Linear HHeH³⁺ along a magnetic field of 1.2e9 T

Nuclei of charges 1, 2 and 1 are fixed on the z axis at −0.1, 0 and 0.1, at distances r₁, r₂ and r₃ from the electron. In atomic units the nonrelativistic electron has H = ½(p + A)² − 2500 − 1/r₁ − 2/r₂ − 1/r₃, with A = 2500(−y, x, 0), so B = 5000, and the lowest Landau level is at 0. In the 3D continuum, enclose E, the lowest level with L_z = −1.

Bounds, including those on constants and percentages, are rounded outwards (lower ones down, upper ones up), as are the least and greatest depths. Gaps and percentages come from the printed numbers.

A share 0.028 of p²/2 holds the united charge's level n = 2 at −2/0.028, and lowers the Landau level by 5000(1 − √0.972) ≈ 70.5, so E ≥ −142.

The Landau level n costs 5000n. Let Vₙ(z) be the attraction's element between levels 0 and n. A unit charge at the origin has V₀ = 50·[(1 − 2ζ²)g + 2ζ]/2, with ζ = 50·|z| and g = √π exp(ζ²) erfc ζ. That peaks at ½√(2500π) ≤ 44.4, where (Vₙ/V₀)² = 1/8, 3/64 and 25/1024 for n = 1, 2, 3, and falls as 1/|z| − 0.0004/|z|³. On n ≥ 1, a computed matrix norm gives 1/r ≤ 0.73n√B, so the attraction uses at most 4·0.73/√5000 ≤ 0.042 of those levels' cost. Completing the square on them puts E between the lowest levels of the 1D wells V₀ (of all the nuclei) and
  W = V₀ + Y/0.958,  Y = Σ Vₙχₙ over all n ≥ 1.
Freezing z gives χₙ = Vₙ/(5000n), and Schur's test allows the smoothed χₙ = (5000n + ½p_z²)⁻¹Vₙ. The table's Y is summed from unrounded Vₙ.
z | axial attraction | V₀ | V₁ | V₂ | frozen Y | smoothed Y
0 | ∞ | 108 | 31.8 | 19 | 0.27 | 0.20
0.05 | 66.7 | 59.3 | 4.07 | 0.67 | 0.0034 | 0.0043
0.1 | ∞ | 68.5 | 16.2 | 9.6 | 0.069 | 0.051
0.1075 | 157 | 63.4 | 12.8 | 6.7 | 0.039 | 0.034
0.115 | 88.7 | 56.2 | 8.55 | 3.6 | 0.016 | 0.017
0.13 | 53.1 | 44.5 | 3.77 | 1.0 | 0.0030 | 0.0036
0.16 | 33.0 | 31.3 | 1.03 | 0.12 | 2.1e-4 | 2.6e-4
0.25 | 17.5 | 17.4 | 0.119 | 0.0028 | 2.8e-6 | 3.0e-6
0.7 | 5.77 | 5.77 | 0.00350 | 5.7e-6 | 2.4e-9 | 2.5e-9

The nodes of u″ = −q²u, q² = 2(depth + ε), count the levels below ε. Take ε = −55.1 with the frozen W's greatest depth in each step, and ε = −44 with V₀'s least. Start from u′(0) = 0, by symmetry, and carry q and u′/u unrounded.
z | greatest | q | final u′/u | least | q | final u′/u
0 to 0.01 | 109 | 10.4 | −1.08 | 96.7 | 10.3 | −1.06
0.01 to 0.019 | 96.9 | 9.14 | −1.85 | 83.2 | 8.85 | −1.78
0.019 to 0.029 | 83.5 | 7.54 | −2.47 | 71.9 | 7.47 | −2.38
0.029 to 0.04 | 72.1 | 5.83 | −2.92 | 63.6 | 6.26 | −2.89
0.04 to 0.07 | 63.8 | 4.17 | −3.78 | 57 | 5.10 | −4.03
0.07 to 0.09 | 65.2 | 4.49 | −4.53 | 57.5 | 5.20 | −4.97
0.09 to 0.11 | 68.8 | 5.23 | −5.59 | 60.9 | 5.81 | −6.28
0.11 to 0.13 | 61.1 | 3.46 | −6.56 | 44.4 | 0.894 | −7.20
0.13 to 0.15 | 44.6 | 4.58i | −7.07 | 34.6 | 4.34i | −7.97
0.15 to 0.2 | 34.8 | 6.37i | −7.76 | 22.8 | 6.51i | −9.63
Beyond 0.2 the depths 22.9 and 0 add a node if u′/u < −8.02 and −9.38. With 0 and 1 nodes in z > 0, −55.1 ≤ E ≤ −44.

With fine steps, and χ₁ to χ_N smoothed and used in the trial f(z)(|0⟩ + Σχₙ|n⟩):
N | lower | upper | gap/binding | seconds
0 | −49.631 | −49.594 | 0.075% | 0.7
1 | −49.6276 | −49.6180 | 0.019% | 0.6
3 | −49.6271 | −49.6219 | 0.010% | 0.6
10 | −49.6270 | −49.6226 | 0.0089% | 0.6
40 | −49.6270 | −49.6226 | 0.0089% | 0.6
Relative gaps use the electron's binding energy at the best upper bound, 49.6226, or about 1350 eV. The adiabatic approximation, which keeps V₀ alone, has its level between −49.5968 and −49.5943. So the fine steps account for a gap of at most 0.0051%, and that approximation misses between 0.051% and 0.066% of the binding. The binding energy is overstated 2.9 times by the shared kinetic energy.

The adiabatic state has ⟨V₀⟩ ≈ 61.1 and √⟨z²⟩ ≈ 0.108 (uncertified), and rms distance from the axis √(4/5000) ≈ 0.0283.

At spacing R the nuclei repel with (9/2)/R:
R | E from | to | total from | to
0.025 | −60.562 | −60.553 | 119.438 | 119.447
0.05 | −57.072 | −57.065 | 32.928 | 32.935
0.075 | −53.228 | −53.223 | 6.772 | 6.777
0.1 | −49.627 | −49.622 | −4.627 | −4.622
0.15 | −43.670 | −43.665 | −13.670 | −13.665
0.2 | −39.240 | −39.236 | −16.740 | −16.736
0.4 | −30.444 | −30.440 | −19.194 | −19.190
These points don't bracket a minimum. A lone He⁺ with L_z = −1 has its lowest level between −24.152 and −24.149, below every total here.